40 electrons with spin and two valleys in a two-dimensional parabolic dot

N = 40 electrons with spin and two valleys have H = Σ½(pᵢ² + rᵢ²) + ΣV(rᵢⱼ) on ℝ², in oscillator units, with V = 10/r for each of 780 pair distances r. E is the ground-state energy.

Bounds are rounded outwards (lower ones down, upper ones up), and the constants in the Onsager bound in the safe direction. Gaps come from the printed numbers.

Filling shells gives 4 × 1 + 8 × 2 + 12 × 3 + 16 × 4 = 120 for V = 0, of which 119 is internal. Keeping fractions x of the internal kinetic energy and y of the trap leaves 119√(xy).

Tangent: convexity in r² gives 1/r ≥ 3/(2 × 7.4) − r²/(2 × 7.4³). Over 780 pairs that uses 40 × 10/7.4³ = 0.98711 of the trap, so E ≥ 1 + 119√0.01289 + 11700/7.4, at least 1595.59.

Pairs: give them 0.9 of the kinetic energy and 0.99 of the trap, as 1.8p²/40 + 0.99r²/80 + 10/r each. Its levels are certified to be at least 2.0698 if even and 2.0706 if odd, and the Young diagram [4¹⁰] allows the most even pairs, (780 − 120)/2 = 330. So E ≥ 1 + 119√(0.1 × 0.01) + 330 × 2.0698 + 450 × 2.0706 ≥ 1619.56. Giving them everything, as Hall and Post do, yields 1623.02, which is better.

Onsager: centre a countercharge 40 on the centre of mass, ρ = 0, with surface density ∝ √(9.85² − ρ²). In the plane its potential is at least 30π(1 − ρ²/194.045)/9.85, and its self-energy is 480π/9.85. Spreading each electron on a sphere of radius 9.85/√120 costs at most √120/9.85. As field energy is positive, ΣV + 0.986195 × ½Σρᵢ² ≥ 10 × (229.6392 − 44.4851) up to rounding, so E ≥ 1 + 119√0.013805 + 1851.5410, at least 1866.52.

From above, take the closed-shell determinant at internal frequency Ω. By relative quanta q, with 1/r in units of √(πΩ/2):
q | pairs | ⟨1/r⟩ | product
0 | 975/8 | 1 | 121.875
1 | 925/4 | 1/2 | 115.625
2 | 1035/8 | 1/2 | 64.688
3 | 325/2 | 3/8 | 60.938
4 | 525/8 | 3/8 | 24.609
5 | 225/4 | 5/16 | 17.578
6 | 105/8 | 5/16 | 4.102
The sum is 409.415, so the energy is 1 + 59.5(Ω + 1/Ω) + 5131.256√Ω, and Ω = 0.08 gives E ≤ 2200.85.

Relative to the shift 2200.85 − 120, the gaps are 29% for the tangent, 28% for pairs and 16% for Onsager, so 1866.52 ≤ E ≤ 2200.85.

For other N:
N | free | tangent point | tangent bound | radius | Onsager | Ω | upper
20 | 44 | 5.9 | 491.00 | 7.8 | 530.96 | 0.1 | 677.88
39 | 116 | 7.35 | 1528.58 | 9.75 | 1784.37 | 0.08 | 2108.89
41 | 125 | 7.45 | 1663.40 | 9.9 | 1950.37 | 0.08 | 2295.41
80 | 340 | 9.3 | 5122.72 | 12.4 | 6334.26 | 0.07 | 7096.59